Building a superpotential for a shifted logarithmic potential, one function at a time

In the continuum in three dimensions, H = −∇² + V(r) (ħ = 1, mass ½), with V(r) = 10 ln(1 + r). Bound the lowest level E with ℓ = 0 and with ℓ = 1 by factorizing H. Errors are relative to the kinetic energy.

Bounds are rounded outwards (lower ones down, upper ones up). Errors come from the printed numbers, unless stated otherwise.

For ℓ = 0 and any φ(r), let A = d/dr − 1/r + φ. On reduced radial functions H = A†A + L, where L = V + φ′ + 2φ/r − φ², so E ≥ inf L (Barta), as A†A ≥ 0. If the solution of Au = 0 has a finite norm and energy, it gives the upper bound ⟨L⟩. Maximizing inf L is a convex problem. Of 27 candidate terms, each step adds the one that does best and can be rounded and proved in interval arithmetic, with near ties going to the shorter formula. A few of the others, picked by rank, are compared with it, using unrounded and uncertified optima. The tables give each step's bounds, L at a few radii, and the time to round and prove the lower bound. Errors are measured from the middle of the node count's interval.

1. Alone, r e^(−0.5r) leaves an error of 14%. Using r/√(0.25 + r²) instead would make it 2.1 times as large, and using r/(1 + r²) instead would make it 2.5 times as large. With φ = 2.74r e^(−0.5r), L = 10 ln(1 + r) + 8.22e^(−0.5r) − 1.37r e^(−0.5r) − 7.5076r²e^(−r) ≥ 8.22, tightest at r ≈ 0 and 1.3.
2. Adding r/√(1 + r²) removes 65% of the error. That gain would be 93% as large with r e^(−5r), 89% with 1/√r and 86% with r e^(−25r²). With φ = 5r e^(−0.5r) − 2.14r/√(1 + r²), L = 10 ln(1 + r) − 6.42/√(1 + r²) + 15e^(−0.5r) − 2.5r e^(−0.5r) − 4.5796r²/(1 + r²) + 21.4r²e^(−0.5r)/√(1 + r²) + 2.14r²/(1 + r²)^(3/2) − 25r²e^(−r) ≥ 8.42, tightest at r ≈ 0.95.
3. Adding r/√(4 + r²) removes 25% of the error. That gain would be 97% as large with r e^(−r²), under 1% with 1/√r and under 1% with a constant. With φ = 5r e^(−0.5r) − 2.4r/√(1 + r²) + 0.49r/√(4 + r²), φ′ = (5 − 2.5r)e^(−0.5r) − 2.4/(1 + r²)^(3/2) + 1.96/(4 + r²)^(3/2) and L ≥ 8.447, tightest at r ≈ 0.34 and 1.2.
4. Adding r e^(−2r) removes 96% of the error. That gain would be 94% as large with r e^(−0.25r²). With φ = −0.4r e^(−0.5r) + 0.38r/√(1 + r²) + 3.1074r/√(4 + r²) + 1.3083r e^(−2r), φ′ = 0.2(r − 2)e^(−0.5r) + 0.38/(1 + r²)^(3/2) + 12.4296/(4 + r²)^(3/2) + 1.3083(1 − 2r)e^(−2r) and L ≥ 8.5259, tightest at r ≈ 0, 0.69 and 1.5.
5. Adding r/(1 + r²) removes 91% of the error. That gain would be 87% as large with r e^(−5r). With φ = −0.73r e^(−0.5r) + 1.15r/√(1 + r²) + 2.6695r/√(4 + r²) + 1.4132r e^(−2r) − 0.32488r/(1 + r²), φ′ = 0.365(r − 2)e^(−0.5r) + 1.15/(1 + r²)^(3/2) + 10.678/(4 + r²)^(3/2) + 1.4132(1 − 2r)e^(−2r) + 0.32488(1 + r)(r − 1)/(1 + r²)² and L ≥ 8.52876, tightest at r ≈ 0.46, 1.0 and 1.9.

A validated node count gives 8.52905028 < E < 8.52905029, with a kinetic energy near 2.26.
step | lower | error | upper | error | L(0.1) | L(0.48) | L(0.86) | L(1.4) | L(2) | time
1 | 8.22 | 14% | u ∉ L² | – | 8.57 | 8.80 | 8.44 | 8.26 | 8.94 | 10 ms
2 | 8.42 | 4.8% | u ∉ L² | – | 8.55 | 8.42 | 8.42 | 8.55 | 9.45 | 50 ms
3 | 8.447 | 3.6% | u ∉ L² | – | 8.508 | 8.463 | 8.487 | 8.485 | 9.207 | 80 ms
4 | 8.5259 | 0.14% | 8.529061 | 0.00047% | 8.5432 | 8.5291 | 8.5269 | 8.5264 | 8.5407 | 0.2 s
5 | 8.52876 | 0.013% | 8.529050376 | 4.0×10⁻⁶% | 8.53461 | 8.52879 | 8.52886 | 8.52899 | 8.52889 | 0.2 s

Refitting without one term multiplies the final unrounded error by 20 (r e^(−0.5r)), 17 (r/√(1 + r²)), 56 (r/√(4 + r²)), 140 (r e^(−2r)) and 11 (r/(1 + r²)). At step 3 the dual optimum (uncertified), the lowest-energy distribution that these terms can't rule out, puts probabilities 0.33 and 0.67 at r ≈ 0.36 and 1.2. Its ⟨r⟩ ≈ 0.923 and ⟨V⟩ ≈ 6.30 compare with the true 0.916 and 6.26.

For ℓ = 1, L = V + φ′ + 4φ/r − φ².

1. Alone, r e^(−0.5r) leaves an error of 11%. Using r/√(1 + r²) instead would make it 1.2 times as large, and using a constant instead would make it 2.5 times as large. With φ = 2.3r e^(−0.5r), L = 10 ln(1 + r) + 11.5e^(−0.5r) − 1.15r e^(−0.5r) − 5.29r²e^(−r) ≥ 11.1, tightest at r ≈ 1.4.
2. Adding r e^(−0.25r²) removes 63% of the error. That gain would be 46% as large with r/√(25 + r²). With φ = 4.2r e^(−0.5r) − 1.4r e^(−0.25r²), L = 10 ln(1 + r) + 21e^(−0.5r) − 2.1r e^(−0.5r) − 17.64r²e^(−r) − 7e^(−0.25r²) + 0.7r²e^(−0.25r²) + 11.76r²e^(−0.25r(2 + r)) − 1.96r²e^(−0.5r²) ≥ 11.3, tightest at r ≈ 1.2 and 2.6.
3. Adding r/(1 + r²) removes 86% of the error. That gain would be 92% as large with r e^(−0.04r²). With φ = 4.07r e^(−0.5r) − 0.96r e^(−0.25r²) − 0.693r/(1 + r²), φ′ = 2.035(2 − r)e^(−0.5r) + 0.48(r² − 2)e^(−0.25r²) + 0.693(1 + r)(r − 1)/(1 + r²)² and L ≥ 11.399, tightest at r ≈ 0.84 and 1.9.

A validated node count gives 11.4155 < E < 11.4156, with a kinetic energy near 2.83.
step | lower | error | upper | error | L(0.4) | L(0.89) | L(1.4) | L(1.9) | L(3) | time
1 | 11.1 | 11% | u ∉ L² | – | 11.84 | 11.36 | 11.11 | 11.39 | 13.29 | 20 ms
2 | 11.3 | 4.1% | u ∉ L² | – | 12.55 | 11.45 | 11.32 | 11.38 | 11.46 | 40 ms
3 | 11.399 | 0.58% | u ∉ L² | – | 11.474 | 11.400 | 11.404 | 11.399 | 11.872 | 70 ms

At step 3 the dual optimum (uncertified), the lowest-energy distribution that these terms can't rule out, puts probabilities 0.514 and 0.486 at r ≈ 0.939 and 1.92. Its ⟨r⟩ ≈ 1.42 and ⟨V⟩ ≈ 8.61 compare with the true 1.41 and 8.58.